Testing a trial state with one node for a quartic-plus-sextic potential in two dimensions

(a) A particle in two dimensions has H = −∇² + V with V = r⁶/2 + r⁴ (ħ²/2m = 1). E₀ < E₁ < … are its levels among radial states. Here ∇²ψ = ψ″ + ψ′/r, with weight r. The state ψ = (r² − 2/3)φ with φ = e^(−r²) has as many nodes as the eigenfunction of E₁, and mean energy C. Prove or refute the claim E₁ ≤ C.
(b) E₀ < E₁ < … are its levels with angular momentum ℓ = 1. Writing ψ = re^(iθ)f(r) makes f a radial function in 4 dimensions, with ∇²f = f″ + 3f′/r and weight r³. The state f = (r² − 1)φ with φ = e^(−r²) has as many nodes as the eigenfunction of E₁, and mean energy C. The rest is as in (a).
(c) E₀ < E₁ < … are its levels with angular momentum ℓ = 3. Writing ψ = r³e^(3iθ)f(r) makes f a radial function in 8 dimensions, with ∇²f = f″ + 7f′/r and weight r⁷. The state f = (r² − 3/2)φ with φ = e^(−3r²/2) has as many nodes as the eigenfunction of E₁, and mean energy C. The rest is as in (a).

Bounds are rounded outwards (lower ones down, upper ones up), and C is rounded towards E₁. Gaps and percentages come from the rounded numbers as printed.

(a) The variational principle covers the trial state only if it is orthogonal to the exact lowest state. Here ψ′/φ = 10r/3 − 2r³. Averaging over the normalized φ², ⟨rⁿ⁺²⟩/⟨rⁿ⟩ = (n + 2)/4, so ⟨r²⟩ = 1/2, ⟨r⁴⟩ = 1/2, ⟨r⁶⟩ = 3/4, ⟨r⁸⟩ = 3/2 and ⟨r¹⁰⟩ = 15/4. Then
  norm = ⟨r⁴ − 4r²/3 + 4/9⟩ = 1/2 − 2/3 + 4/9 = 5/18
  kinetic = ⟨4r⁶ − 40r⁴/3 + 100r²/9⟩ = 3 − 20/3 + 50/9 = 17/9
  potential = ⟨r¹⁰/2 + r⁸/3 − 10r⁶/9 + 4r⁴/9⟩ = 15/8 + 1/2 − 5/6 + 2/9 = 127/72
so C = (17/9 + 127/72)/(5/18) = 263/20 = 13.15.

The harmonic potential V₀ = 4r² has levels eₙ = 2(4n + 2). Since
  V − V₀ + 21/8 = r⁶/2 + r⁴ − 4r² + 21/8 = (1/2)r²(r² − 1)² + 2(r² − 9/8)² + 3/32 ≥ 0
min–max gives E₁ ≥ 12 − 21/8 = 75/8.

A second Ritz value is always an upper bound. Take φ = e^(−5r²/4) and the orthogonal χ = (r² − 2/5)φ. Matrix elements are taken as (g, Hh) = ∫(g′h′ + Vgh). Averaging over the normalized φ², ⟨rⁿ⁺²⟩/⟨rⁿ⟩ = (n + 2)/5, so ⟨r²⟩ = 2/5, ⟨r⁴⟩ = 8/25, ⟨r⁶⟩ = 48/125, ⟨r⁸⟩ = 384/625 and ⟨r¹⁰⟩ = 768/625. Then
  (φ, Hφ) = ⟨r⁶/2 + r⁴ + 25r²/4⟩ = 24/125 + 8/25 + 5/2 = 753/250
  (φ, Hχ) = ⟨r⁸/2 + 4r⁶/5 + 117r⁴/20 − 15r²/2⟩ = 192/625 + 192/625 + 234/125 − 3 = −321/625
  (χ, Hχ) = ⟨r¹⁰/2 + 3r⁸/5 + 553r⁶/100 − 371r⁴/25 + 9r²⟩ = 384/625 + 1152/3125 + 6636/3125 − 2968/625 + 18/5 = 6118/3125
  ‖χ‖² = ⟨r⁴ − 4r²/5 + 4/25⟩ = 8/25 − 8/25 + 4/25 = 4/25
The Ritz values solve (E − 753/250)(E − 3059/250) = 103041/62500, so E₀ ≤ 953/125 − √((1153/250)² + 103041/62500) < 2.84 and E₁ ≤ 953/125 + √((1153/250)² + 103041/62500) < 12.42. That is less than C, so the claim is true here.

So 9.37 ≤ E₁ ≤ 12.42, a gap of 33% of the spacing E₁ − E₀ (9.24). Numerically (uncertified) E₁ ≈ 12.022. On the same scale the lower bound misses it by 29%, and the upper by 4.3%.

(b) Here f′/φ = 4r − 2r³. Averaging over the normalized φ², ⟨rⁿ⁺²⟩/⟨rⁿ⟩ = (n + 4)/4, so ⟨r²⟩ = 1, ⟨r⁴⟩ = 3/2, ⟨r⁶⟩ = 3 and ⟨r¹⁰⟩ = 45/2. Then
  norm = ⟨r⁴ − 2r² + 1⟩ = 3/2 − 2 + 1 = 1/2
  kinetic = ⟨4r⁶ − 16r⁴ + 16r²⟩ = 12 − 24 + 16 = 4
  potential = ⟨r¹⁰/2 − 3r⁶/2 + r⁴⟩ = 45/4 − 9/2 + 3/2 = 33/4
so C = (4 + 33/4)/(1/2) = 49/2 = 24.5.

The harmonic potential V₀ = 25r²/4 has levels eₙ = (5/2)(4n + 4). Since
  V − V₀ + 45/8 = r⁶/2 + r⁴ − 25r²/4 + 45/8 = (r² − 3/2)²(r²/2 + 5/2) + r²/8 ≥ 0
min–max gives E₁ ≥ 20 − 45/8 = 115/8.

Take φ = e^(−3r²/2) and the orthogonal χ = (r² − 2/3)φ. Averaging over the normalized φ², ⟨rⁿ⁺²⟩/⟨rⁿ⟩ = (n + 4)/6, so ⟨r²⟩ = 2/3, ⟨r⁴⟩ = 2/3, ⟨r⁶⟩ = 8/9, ⟨r⁸⟩ = 40/27 and ⟨r¹⁰⟩ = 80/27. Then
  (φ, Hφ) = ⟨r⁶/2 + r⁴ + 9r²⟩ = 4/9 + 2/3 + 6 = 64/9
  (φ, Hχ) = ⟨r⁸/2 + 2r⁶/3 + 25r⁴/3 − 12r²⟩ = 20/27 + 16/27 + 50/9 − 8 = −10/9
  (χ, Hχ) = ⟨r¹⁰/2 + r⁸/3 + 71r⁶/9 − 212r⁴/9 + 16r²⟩ = 40/27 + 40/81 + 568/81 − 424/27 + 32/3 = 320/81
  ‖χ‖² = ⟨r⁴ − 4r²/3 + 4/9⟩ = 2/3 − 8/9 + 4/9 = 2/9
The Ritz values solve (E − 64/9)(E − 160/9) = 50/9, so E₀ ≤ 112/9 − √((16/3)² + 50/9) = 112/9 − √34 < 6.7 and E₁ ≤ 112/9 + √((16/3)² + 50/9) = 112/9 + √34 < 18.3. That is less than C, so the claim is true here.

So 14.3 ≤ E₁ ≤ 18.3, a gap of 35% of the spacing E₁ − E₀ (11.3). Numerically (uncertified) E₁ ≈ 17.84. On the same scale the lower bound misses it by 31%, and the upper by 4.1%.

(c) Here f′/φ = 13r/2 − 3r³. Averaging over the normalized φ², ⟨rⁿ⁺²⟩/⟨rⁿ⟩ = (n + 8)/6, so ⟨r²⟩ = 4/3, ⟨r⁴⟩ = 20/9, ⟨r⁶⟩ = 40/9, ⟨r⁸⟩ = 280/27 and ⟨r¹⁰⟩ = 2240/81. Then
  norm = ⟨r⁴ − 3r² + 9/4⟩ = 20/9 − 4 + 9/4 = 17/36
  kinetic = ⟨9r⁶ − 39r⁴ + 169r²/4⟩ = 40 − 260/3 + 169/3 = 29/3
  potential = ⟨r¹⁰/2 − r⁸/2 − 15r⁶/8 + 9r⁴/4⟩ = 1120/81 − 140/27 − 25/3 + 5 = 430/81
so C = (29/3 + 430/81)/(17/36) = 4852/153 > 31.71.

The harmonic potential V₀ = 9r² has levels eₙ = 3(4n + 8). Since
  V − V₀ + 81/8 = r⁶/2 + r⁴ − 9r² + 81/8 = (r² − 2)²(r²/2 + 1) + 2(r² − 7/4)² ≥ 0
min–max gives E₁ ≥ 36 − 81/8 = 207/8.

Take φ = r e^(−2r²) and the orthogonal χ = (r² − 5/4)φ. Averaging over the normalized φ², ⟨rⁿ⁺²⟩/⟨rⁿ⟩ = (n + 10)/8, so ⟨1/r²⟩ = 1, ⟨r²⟩ = 5/4, ⟨r⁴⟩ = 15/8, ⟨r⁶⟩ = 105/32, ⟨r⁸⟩ = 105/16 and ⟨r¹⁰⟩ = 945/64. Then
  (φ, Hφ) = ⟨r⁶/2 + r⁴ + 16r² − 8 + 1/r²⟩ = 105/64 + 15/8 + 20 − 8 + 1 = 1057/64
  (φ, Hχ) = ⟨r⁸/2 + 3r⁶/8 + 59r⁴/4 − 36r² + 13 − 5/(4r²)⟩ = 105/32 + 315/256 + 885/32 − 45 + 13 − 5/4 = −277/256
  (χ, Hχ) = ⟨r¹⁰/2 − r⁸/4 + 457r⁶/32 − 999r⁴/16 + 74r² − 20 + 25/(16r²)⟩ = 945/128 − 105/64 + 47985/1024 − 14985/128 + 185/2 − 20 + 25/16 = 9825/1024
  ‖χ‖² = ⟨r⁴ − 5r²/2 + 25/16⟩ = 15/8 − 25/8 + 25/16 = 5/16
The Ritz values solve (E − 1057/64)(E − 1965/64) = 76729/20480, so E₀ ≤ 1511/64 − √((227/32)² + 76729/20480) < 16.26 and E₁ ≤ 1511/64 + √((227/32)² + 76729/20480) < 30.97. That is less than C, so the claim is true here.

So 25.87 ≤ E₁ ≤ 30.97, a gap of 35% of the spacing E₁ − E₀ (14.5). Numerically (uncertified) E₁ ≈ 30.703. On the same scale the lower bound misses it by 33%, and the upper by 1.8%.